Stability against breakup of charges (+1, −1, −1, +3, −2) of masses (1.5, 1.5, 1.5, 1, 1)

Five point charges move in continuous three-dimensional space, with H = Σ pᵢ²/2mᵢ + Σᵢ<ⱼ qᵢqⱼ/rᵢⱼ and ħ = 1. Particles 1 to 5 have charges +1, −1, −1, +3, −2 and masses 1.5, 1.5, 1.5, 1, 1. E is the bottom of the spectrum, at zero total momentum, with identical particles symmetric in space. Labels such as 12 name groups of particles. Is there a bound state, and by how much?

All bounds are rounded outwards (lower ones down, upper ones up), with T and the required −V rounded up. Percentages come from the printed numbers and, except the first trial function's, are rounded down.

By the HVZ theorem the continuum starts at the lowest breakup into two fragments. A trial energy proves binding only against lower bounds on those. A fragment with no attraction counts as 0, and a pair with attraction −g/r and ν = 1/mᵢ + 1/mⱼ has −g²/(2ν). Triples are bounded below by a verified local energy (Barta) or by their pairs, and quadruples by a splitting into triples. Upper bounds come from Gaussians or from their own breakups. Rounded outwards:
12, 13: g = 1, ν = 4/3, energy −0.375
15: g = 2, ν = 5/3, energy −1.2
24, 34: g = 3, ν = 5/3, energy −2.7
45: g = 6, ν = 2, energy −9
123: [−0.3957, −0.3930], at least 4.8% below its pair 12
124, 134: [−2.7034, −2.7000], not shown to be below its pair 24
125, 135: [−1.2029, −1.2000], not shown to be below its pair 15
145: [−9.0114, −9.0000], not shown to be below its pair 45
234: [−4.5740, −4.5674], at least 69% below its pair 24
245, 345: [−9.5592, −9.5412], at least 6.0% below its pair 45
1234: [−4.5960, −4.5674]
1235: [−1.2025, −1.2000]
1245, 1345: [−9.6420, −9.5412]
2345: [−9.7341, −9.5720]

The breakups, up to symmetry, are:
fragments | their charges | energy
245 + 13 | 0, 0 | [−9.9342, −9.9162]
2345 + 1 | −1, +1 | [−9.7341, −9.5720]
1245 + 3 | +1, −1 | [−9.6420, −9.5412]
123 + 45 | −1, +1 | [−9.3957, −9.3930]
145 + 23 | +2, −2 | [−9.0114, −9.0000]
234 + 15 | +1, −1 | [−5.7740, −5.7674]
1234 + 5 | +2, −2 | [−4.5960, −4.5674]
125 + 34 | −2, +2 | [−3.9029, −3.9000]
124 + 35 | +3, −3 | [−2.7034, −2.7000]
1235 + 4 | −3, +3 | [−1.2025, −1.2000]
235 + 14 | −4, +4 | 0
The lowest is 245 + 13.

A first trial function is exp(−Σ aᵢⱼrᵢⱼ²), with a₁₂ = a₁₃ = 0.075, a₁₅ = 0.016, a₂₄ = a₃₄ = 0.049, a₄₅ = 2.5 and the rest zero. Its kinetic energy is (3/2)Σaν ≈ (3/2)(2 × 0.075 × 4/3 + 0.016 × 5/3 + 2 × 0.049 × 5/3 + 2.5 × 2) ≈ 8.09. Each ⟨1/r⟩ is √(8/(πΩ)), where Ω is the pair's resistance in a network of conductances aᵢⱼ: Ω₁₂ = Ω₁₃ = 10.14, Ω₁₄ = 13.30, Ω₁₅ = 13.53, Ω₂₃ = 16.13, Ω₂₄ = Ω₃₄ = 12.93, Ω₂₅ = Ω₃₅ = 13.23, Ω₄₅ = 0.3980. The potential energy is −2 × 0.5011 + 3 × 0.4376 − 2 × 0.4338 + 0.3973 − 6 × 0.4438 + 4 × 0.4387 − 6 × 2.529 ≈ −16.24. The total, about −8.15, is 18% short of −9.9342.

Sums of such Gaussians, symmetrized and with every aᵢⱼ locally optimized as a random search adds terms, under a growing cap on their widths, give in ball arithmetic the upper bounds U. Margins are relative, and rounded down.
Gaussians | U | margin below −9.9342 | below −9.9162 (no proof) | seconds
1 | −8.32 | −16.3% | −16.1% | 0.04
4 | −9.72 | −2.16% | −1.98% | 0.2
12 | −9.88 | −0.546% | −0.366% | 0.8
35 | −9.9492 | 0.150% | 0.332% | 2.2
100 | −9.9672 | 0.332% | 0.514% | 6.4
300 | −9.9705 | 0.365% | 0.547% | 30

U first passes −9.9342 with 35 Gaussians. The system is bound, by at least 0.0363. A separate splitting of H into triples gives E ≥ −10.554, so the binding energy is at most 0.638.

In the last trial state (⟨1/r⟩ is rounded so as to raise the energy, and ⟨r⟩ is uncertified):
pairs | qᵢqⱼ | ⟨1/r⟩ | ⟨r⟩ | ⟨r⟩ of the pair alone
12, 13 | −1 | 0.61394 | 2.46 | 2.00
14 | +3 | 0.45513 | 2.91 | –
15 | −2 | 0.46576 | 2.91 | 1.25
23 | +1 | 0.46611 | 2.88 | –
24, 34 | −3 | 0.82869 | 2.07 | 0.833
25, 35 | +2 | 0.73714 | 2.11 | –
45 | −6 | 2.9316 | 0.516 | 0.500
Its potential energy is thus V ≤ −19.941, and its kinetic energy is found to be T ≤ 0.31176/m₁ + 0.49828/m₂ + 0.49828/m₃ + 4.7183/m₄ + 4.3802/m₅. For other masses the same state, best dilated, gives E ≤ −V²/(4T). That proves binding if it's below each breakup whose fragments don't have opposite charges, since a 1/r tail binds any that do. For a fragment of three or more, lighter particles keep the lower bound, and ones f times as heavy at worst multiply it by f. For example:
change | T | E ≤ | those breakups ≥ | verdict
m₁ × 0.8 | 10.023 | −9.918 | −9.893 (12 + 345) | bound
m₁ × 1.25 | 9.9292 | −10.011 | −9.976 (12 + 345) | bound
m₂ × 0.8 | 10.054 | −9.887 | −9.935 (13 + 245) | undecided
m₂ × 1.25 | 9.9043 | −10.037 | −12.324 (13 + 245) | undecided
m₄ × 0.8 | 11.151 | −8.914 | −9.935 (12 + 345) | undecided
m₄ × 1.25 | 9.0271 | −11.012 | −12.324 (12 + 345) | undecided
m₅ × 0.8 | 11.066 | −8.983 | −9.935 (12 + 345) | undecided
m₅ × 1.25 | 9.0947 | −10.930 | −12.324 (12 + 345) | undecided
m₂ and m₃ × 0.8 | 10.137 | −9.806 | −9.893 (12 + 345) | undecided
m₂ and m₃ × 1.25 | 9.8379 | −10.104 | −12.366 (12 + 345) | undecided
At the original masses it's enough that −V ≥ 19.905 > √(4 × 9.9708 × 9.9342). The repulsions add up to at most 4.781 and can only raise thresholds, so they could all be 0.75% stronger.